Stability against breakup of charges (−1, −1, +3, −1, −1) of masses (10, 10, 1, 1, 1)

Five point charges move in continuous three-dimensional space, with H = Σ pᵢ²/2mᵢ + Σᵢ<ⱼ qᵢqⱼ/rᵢⱼ and ħ = 1. Particles 1 to 5 have charges −1, −1, +3, −1, −1 and masses 10, 10, 1, 1, 1. E is the bottom of the spectrum, at zero total momentum, with identical particles symmetric in space. Labels such as 13 name groups of particles. Is there a bound state, and by how much?

All bounds are rounded outwards (lower ones down, upper ones up). Percentages come from the printed numbers and, except the first trial function's, are rounded down.

By the HVZ theorem the continuum starts at the lowest breakup into two fragments. A trial energy proves binding only against lower bounds on those. A fragment with no attraction counts as 0, and a pair with attraction −g/r and ν = 1/mᵢ + 1/mⱼ has −g²/(2ν). Triples are bounded below by a verified local energy (Barta) or by their pairs, and quadruples by a splitting into triples. Upper bounds come from Gaussians or from their own breakups. Rounded outwards:
13, 23: g = 3, ν = 1.1, energy [−4.0910, −4.0909]
34, 35: g = 3, ν = 2, energy −2.25
123: [−7.8842, −7.8714], at least 92% below its pair 13
134, 135, 234, 235: [−5.6052, −5.5957], at least 36% below its pair 13
345: [−3.7408, −3.7350], at least 66% below its pair 34
1234, 1235: [−8.6058, −8.3559]
1345, 2345: [−6.4716, −6.2855]

The breakups, up to symmetry, are:
fragments | their charges | energy
1234 + 5 | 0, −1 | [−8.6058, −8.3559]
123 + 45 | +1, −2 | [−7.8842, −7.8714]
1345 + 2 | 0, −1 | [−6.4716, −6.2855]
134 + 25 | +1, −2 | [−5.6052, −5.5957]
145 + 23 | −3, +2 | [−4.0910, −4.0909]
345 + 12 | +1, −2 | [−3.7408, −3.7350]
124 + 35 | −3, +2 | −2.25
1245 + 3 | −4, +3 | 0
The lowest is 1234 + 5.

A first trial function is exp(−Σ aᵢⱼrᵢⱼ²), with a₁₃ = a₂₃ = 1.6, a₃₄ = a₃₅ = 0.036 and the rest zero. Its kinetic energy is (3/2)Σaν ≈ (3/2)(2 × 1.6 × 1.1 + 2 × 0.036 × 2) ≈ 5.50. Each ⟨1/r⟩ is √(8/(πΩ)), where Ω is the pair's resistance in a network of conductances aᵢⱼ: Ω₁₂ = 1.250, Ω₁₃ = Ω₂₃ = 0.6250, Ω₁₄ = Ω₁₅ = Ω₂₄ = Ω₂₅ = 28.40, Ω₃₄ = Ω₃₅ = 27.78, Ω₄₅ = 55.56. The potential energy is 1.427 − 6 × 2.019 + 4 × 0.2994 − 6 × 0.3028 + 0.2141 ≈ −11.09. The total, about −5.59, is 35% short of −8.6058.

Sums of such Gaussians, symmetrized and with every aᵢⱼ locally optimized as a random search adds terms, under a growing cap on their widths, give in ball arithmetic the upper bounds U. Margins are relative, and rounded down.
Gaussians | U | margin below −8.6058 | below −8.3559 (no proof) | seconds
1 | −7.36 | −14.5% | −12.0% | 0.03
4 | −8.22 | −4.49% | −1.63% | 0.1
12 | −8.34 | −3.09% | −0.191% | 0.7
35 | −8.3772 | −2.66% | 0.254% | 2.8
100 | −8.3834 | −2.59% | 0.329% | 9.2
300 | −8.3842 | −2.58% | 0.338% | 46

The best U is 0.028 below the fragments' own upper bound, but two upper bounds prove nothing. Binding stays unproved until 1234 + 5 can be shown to lie above −8.3842. A separate splitting of H into triples gives E ≥ −9.019, so the binding energy is at most 0.664.

In the last trial state (⟨1/r⟩ is rounded so as to raise the energy, and ⟨r⟩ is uncertified):
pairs | qᵢqⱼ | ⟨1/r⟩ | ⟨r⟩ | ⟨r⟩ of the pair alone
12 | +1 | 2.4517 | 0.505 | –
13, 23 | −3 | 3.0142 | 0.480 | 0.550
14, 15, 24, 25 | +1 | 0.61432 | 2.82 | –
34, 35 | −3 | 0.64924 | 2.82 | 1.00
45 | +1 | 0.30338 | 4.51 | –